A one-dimensional cluster A₂BC with contact forces

The real line holds two bosons A of mass 1, one particle B of mass 4 and one particle C of mass 4. H = Σpᵢ²/2mᵢ + Σgᵢⱼδ(xᵢ − xⱼ) over six pairs (ħ = 1), where g(AA) = −3, g(AB) = −1, g(AC) = −4 and g(BC) = −4. Is A₂BC stable, and where is the bottom E of its spectrum?

Decimal bounds, including those on the margin of stability, are rounded outwards (lower ones down, upper ones up). Percentages come from the printed bounds.

A pair of reduced mass μ has the cusp exp(−κ|x|), with κ = −μg: κ(AA) = 3 × 1/2 = 3/2, κ(AB) = 1 × 4/5 = 4/5, κ(AC) = 4 × 4/5 = 16/5 and κ(BC) = 4 × 2 = 8. So A₂ is bound at −½ × 3/2 × 3 = −9/4, AB is bound at −½ × 4/5 × 1 = −2/5, AC is bound at −½ × 16/5 × 4 = −32/5 and BC is bound at −½ × 8 × 4 = −16.

Hall–Post: the internal kinetic energy is the sum of the pairs' relative ones with weights (mᵢ + mⱼ)/10, and each weight divides that pair's energy. That gives E ≥ −(9/4)/(1/5) − 2 × (2/5)/(1/2) − 2 × (32/5)/(1/2) − 16/(4/5) = −1169/20 = −58.4500.

Barta: E is at least the least Hψ/ψ of any positive ψ. The product ψ of the six cusps cancels every δ, and decays in each gap at the rate a = Σκ of the pairs spanning it. With vᵢ = −∂ᵢ ln ψ/mᵢ, the six orderings up to reflection have
ordering | a | v | Hψ/ψ = −Σ½mv² | probability
AABC | 11/2, 8, 72/5 | −11/2, −5/2, −8/5, 18/5 | −121/8 − 25/8 − 128/25 − 648/25 = −4929/100 | 0.1703
AACB | 11/2, 8, 48/5 | −11/2, −5/2, −2/5, 12/5 | −121/8 − 25/8 − 8/25 − 288/25 = −3009/100 | 0.2554
ABAC | 11/2, 27/2, 72/5 | −11/2, −2, −9/10, 18/5 | −121/8 − 8 − 81/200 − 648/25 = −989/20 | 0.1009
ABCA | 11/2, 27/2, 11/2 | −11/2, −2, 2, 11/2 | −121/8 − 8 − 8 − 121/8 = −185/4 | 0.2642
ACAB | 11/2, 27/2, 48/5 | −11/2, −2, 39/10, 12/5 | −121/8 − 8 − 1521/200 − 288/25 = −169/4 | 0.1514
BAAC | 48/5, 27/2, 72/5 | −12/5, −39/10, −9/10, 18/5 | −288/25 − 1521/200 − 81/200 − 648/25 = −909/20 | 0.0578
The least value, in ABAC, proves E ≥ −989/20 = −49.4500. The probabilities go as 1/Πa, and averaging with their unrounded values gives E ≤ −42.3111.

The v need not be a gradient. Squaring ∂ᵢ + mᵢvᵢ proves E ≥ −max Σ½mv² whenever the separation speeds of two neighbours, before and after their exchange, add up to at least −2g: 6 for AA, 2 for AB, 8 for AC and 8 for BC. The optimum rounds to this, with v reversed and negated in mirror images.
ordering | v | Σ½mv²
AABC | −5.52, −2.52, −1.25, 3.26 | 42.7906
AACB | −6.27, −3.27, −0.55, 2.94 | 42.8951
ABAC | −4.99, −1.86, −1.13, 3.38 | 42.8565
ABCA | −4.91, −2.06, 1.94, 5.43 | 42.8109
ACAB | −5.85, −1.91, 3.37, 2.52 | 42.7867
BAAC | −2.45, −3.58, −0.58, 3.48 | 42.8022
In ABCA, for instance, AB has 2.85 − 0.85 = 2 with BACA, BC has 4 + 4 = 8 with ACBA and CA has 3.49 + 4.51 = 8 with ABAC. Hence E ≥ −42.8951.

For an upper bound, let the rate in a gap depend freely on the two groups that it separates: a = 5.5 for A–ABC, 10.4 for B–A₂C, 13.9 for C–A₂B, 8.5 for A₂–BC and 13.4 for AB–AC.
ordering | probability, rounded to sum to 1 | v | Σ½mv² | contacts Σga
AABC | 0.1737 | −5.5, −3, −1.35, 3.475 | 47.42 | −16.5 − 8.5 − 55.6 = −80.6
AACB | 0.2321 | −5.5, −3, −0.475, 2.6 | 33.60 | −16.5 − 34 − 41.6 = −92.1
ABAC | 0.1102 | −5.5, −1.975, −0.5, 3.475 | 47.20 | −5.5 − 13.4 − 55.6 = −74.5
ABCA | 0.2784 | −5.5, −1.975, 1.975, 5.5 | 45.85 | −5.5 − 53.6 − 22 = −81.1
ACAB | 0.1473 | −5.5, −1.975, 3, 2.6 | 40.95 | −22 − 53.6 − 10.4 = −86
BAAC | 0.0583 | −2.6, −3, −0.5, 3.475 | 42.30 | −10.4 − 40.2 − 55.6 = −106.2
The unrounded entries give E ≤ −42.5249, and sums of 3, 8 and 24 such functions, with identical particles told apart and then symmetrized, give −42.5837, −42.6464 and −42.6634 (0.85 s).

Against E ≤ −42.6634, relative gaps are 37% for Hall–Post, 16% for Barta and 0.38% for the unrounded v, whose bound is −42.8256 (10 ms). Uncertified, the optimum's multipliers (and the trial state) give probability 0.294 (0.288) to ABCA, 0.202 (0.219) to AACB and 0.182 (0.177) to AABC, the trial state's three likeliest orderings, while ⟨δ⟩ is 3.08 (3.05) for AA, 3.50 (3.55) for AB, 4.36 (4.34) for AC and 8.63 (8.59) for BC.

The same bound on the fragments gives thresholds of at least −25.5693 for A + ABC, at least −19.4900 for B + A₂C, −73/4 for A₂ + BC, −34/5 for AB + AC and at least −3.8347 for C + A₂B. So A₂BC is stable, by at least 17.0941, or about 40% of |E|.